A band-filling lower bound for the attractive Hubbard model on the square lattice at n = 1/5

Spin-½ electrons move on an infinite two-dimensional lattice. The bond vectors, in the lattice basis, are (1,0), (0,1). Each site has four bonds.

  H = −Σ_bonds t T_ij + Σ_sites U d_i,

with T_ij = Σ_σ (c†_iσ c_jσ + h.c.), n_i = n_i↑ + n_i↓ and d_i = n_i↑ n_i↓. Here t = 1 and U = −3. There are n = 1/5 electrons per site, and e is the ground-state energy per site. How well does Pauli's principle for the Hubbard operators bound e?

Bounds are rounded outwards (lower ones down, upper ones up), and a tiny safety margin can shift even round values. Gaps and percentages come from the printed numbers.

All sites are equivalent, so a ground state averaged over lattice symmetries and spin rotations has ⟨n_iσ⟩ = 1/10. Split c_σ into ξ_σ = c_σ(1 − n_−σ) and η_σ = c_σ n_−σ. Their mean anticommutators are 9/10 and 1/10, with no cross term. On a site Σ_σ η†η = 2d and ξ†η = 0, so for any μ and λ, H − μN is a quadratic form in (ξ, η). Each level ε of the hopping matrix gives it the block [[ε − μ, ε − λ], [ε − λ, ε − μ − 1.5]]. Since 0 ≤ A†A ≤ {A, A†} for any sum A of these operators, the matching block of occupations lies between 0 and diag(9/10, 1/10). Its least energy f is the sum of the negative eigenvalues of that diagonal matrix times the form's block. They solve E² − τE + D = 0, with τ the product's trace and D its determinant. With both spins,
  e ≥ 0.2μ + 2 avg f(ε),
where avg is the mean over the levels.

The band is ε = −2 cos k₁ − 2 cos k₂. Let w sum the products of t over the walks of j steps from the origin to each site. By j:
    1: 1 on (−1,0), (0,−1), (0,1), (1,0). Σw² = 4.
    2: 4 on (0,0); 2 on (−1,−1), (−1,1), (1,−1), (1,1); 1 on (−2,0), (0,−2), (0,2), (2,0). Σw² = 36.
    3: 9 on (−1,0), (0,−1), (0,1), (1,0); 3 on (−2,−1), (−2,1), (−1,−2), (−1,2), (1,−2), (1,2), (2,−1), (2,1); 1 on (−3,0), (0,−3), (0,3), (3,0). Σw² = 400.
    4: 36 on (0,0); 24 on 4 sites; 16 on 4 sites; 6 on 4 sites; 4 on 8 sites; 1 on 4 sites. Σw² = 4900.
    5: 100 on 4 sites; 50 on 8 sites; 25 on 4 sites; 10 on 8 sites; 5 on 8 sites; 1 on 4 sites. Σw² = 63504.
    6: 400 on (0,0); 300 on 4 sites; 225 on 4 sites; 120 on 4 sites; 90 on 8 sites; 36 on 4 sites; 20 on 4 sites; 15 on 8 sites; 6 on 8 sites; 1 on 4 sites. Σw² = 853776.
The moment M_j = avg ε^j is (−1)^j w at the start, and M_2j = Σw². So M_2 = 4, M_4 = 36, M_6 = 400 and M_8 = 4900, and odd ones vanish.

A site's |t| add up to 4, so x = ε/4 lies in [−1, 1], and any polynomial p(x) ≤ f there gives a bound. It suffices that p ≤ 0, p ≤ τ and p² − τp + D ≥ 0, which exact root isolation confirms. The mean of x^j is M_j/4^j, shown rounded where it is long.
  μ = −4.2, λ = −3.4: τ = ε + 4.05, D = 0.009ε − 0.0198, p = −0.128x² + 0.073x − 0.013, and −0.84 + 2(−0.013 − 0.128 × 0.25) gives e ≥ −0.9300.
  μ = −3, λ = −2.1: τ = ε + 2.85, D = 0.027ε + 0.0081, p = −0.603x⁴ + 0.624x³ − 0.058x² − 0.048x − 0.009, and −0.6 + 2(−0.009 − 0.058 × 0.25 − 0.603 × 0.14063) gives e ≥ −0.8166.
  μ = −3.2, λ = −2.3: τ = ε + 3.05, D = 0.027ε + 0.0135, p = −0.405x⁶ + 0.618x⁵ − 0.166x⁴ − 0.058x³ − 0.017x² + 0.018x − 0.003, and −0.64 + 2(−0.003 − 0.017 × 0.25 − 0.166 × 0.14063 − 0.405 × 25/256) gives e ≥ −0.7803.
For the last, with each entry rounded from its exact value:
ε | τ | D | roots | f | p
−4 | −0.950 | −0.095 | −1.041, 0.091 | −1.041 | −1.169
−3 | 0.050 | −0.068 | −0.236, 0.286 | −0.236 | −0.273
−2 | 1.050 | −0.041 | −0.037, 1.087 | −0.037 | −0.045
−1 | 2.050 | −0.014 | −0.007, 2.057 | −0.007 | −0.009
0 | 3.050 | 0.014 | 0.004, 3.046 | 0 | −0.003
1 | 4.050 | 0.041 | 0.010, 4.040 | 0 | −0.001
2 | 5.050 | 0.068 | 0.013, 5.037 | 0 | −0.003
3 | 6.050 | 0.095 | 0.016, 6.034 | 0 | −0.001
4 | 7.050 | 0.122 | 0.017, 7.033 | 0 | −0.013

Upper bounds come from trial states. Uncorrelated sites, filled at random so as to minimize just the on-site terms, have energy −0.3. A BCS state (on-site pair amplitudes up to 0.09) gives e ≤ −0.7141. Separate strips holding 7/8 of the bonds, in matrix-product states of bond dimension 50, give e ≤ −0.6867. A gap is the distance from a lower bound to −0.7141, relative to the energy −0.3 + 0.7141 = 0.4141 gained over the uncorrelated sites.

Higher degrees use longer walks:
highest degree allowed | μ | λ | lower bound | gap | seconds
2 | −4.2 | −3.4 | −0.9300 | 52% | 0.1
4 | −3 | −2.1 | −0.8166 | 25% | 0.1
6 | −3.2 | −2.3 | −0.7803 | 16% | 0.1
8 | −3.17 | −2.32 | −0.7761 | 15% | 0.2
12 | −3.11 | −2.22 | −0.7678 | 13% | 0.2
16 | −3.11 | −2.25 | −0.7660 | 13% | 0.3
24 | −3.11 | −2.24 | −0.7651 | 12% | 0.5

Bounding the two parts of H separately gives −0.6844 for the free band (at degree 24) and −0.3 for the on-site term, or −0.9844 together, a gap of 65%. The table's last row closes 81% of that. With λ = μ, so that no multiple of ξ†η = 0 is added to H − μ Σ c†c, degree 24 gives −0.9591 in place of −0.7651.

Anderson's bound instead spreads one cell of H − μN over equivalent terms of an operator h on the sites 01 02 10 11 12 21, numbered from 1, and takes its lowest level over all particle numbers. Sites are named by position, so 10 is the site at (1,0). The best weights, at μ = −4.34, round to
  h = −0.08(T_12 + T_25)/2 − 1.01(T_14 + T_45)/2 − 0.91(T_34 + T_46)/2 − 0.74(d_1 + d_5)/2 + 0.08 d_2 − 0.58(d_3 + d_6)/2 − 1.76 d_4 + 1.14(n_1 + n_5)/2 + 0.02 n_2 + 0.93(n_3 + n_6)/2 + 2.25 n_4.
With 0, 1, 2, … electrons the lowest levels are about 0.000, 0.003, 0.001, 0.038, 0.14, 0.53, 0.76, 1.18, 1.43, 1.91, 2.13, 4.37, 5.68. The proved minimum gives e ≥ −0.0001 − 4.34 × 0.2 = −0.8681. A separate certificate, not shown, has less rounded coefficients, and its own minimum over all particle numbers gives −0.8673.
Below, U varies, and new upper bounds are from mean-field states.
U | separate parts | degree 24 | cluster | upper bound
−0.75 | −0.7594 | −0.6951 | −0.8135 | −0.6882
−1.5 | −0.8344 | −0.7125 | −0.8289 | −0.6957
−3 | −0.9844 | −0.7651 | −0.8673 | −0.7141
−6 | −1.2844 | −0.9251 | −0.9838 | −0.8382
−12 | −1.8844 | −1.3802 | −1.3887 | −1.3203
The cluster never beats the degree-24 bound here.

Result: −0.7651 ≤ e ≤ −0.7141, a gap of 12%. The lower bound comes from band filling at degree 24, by a separate certificate that is not shown.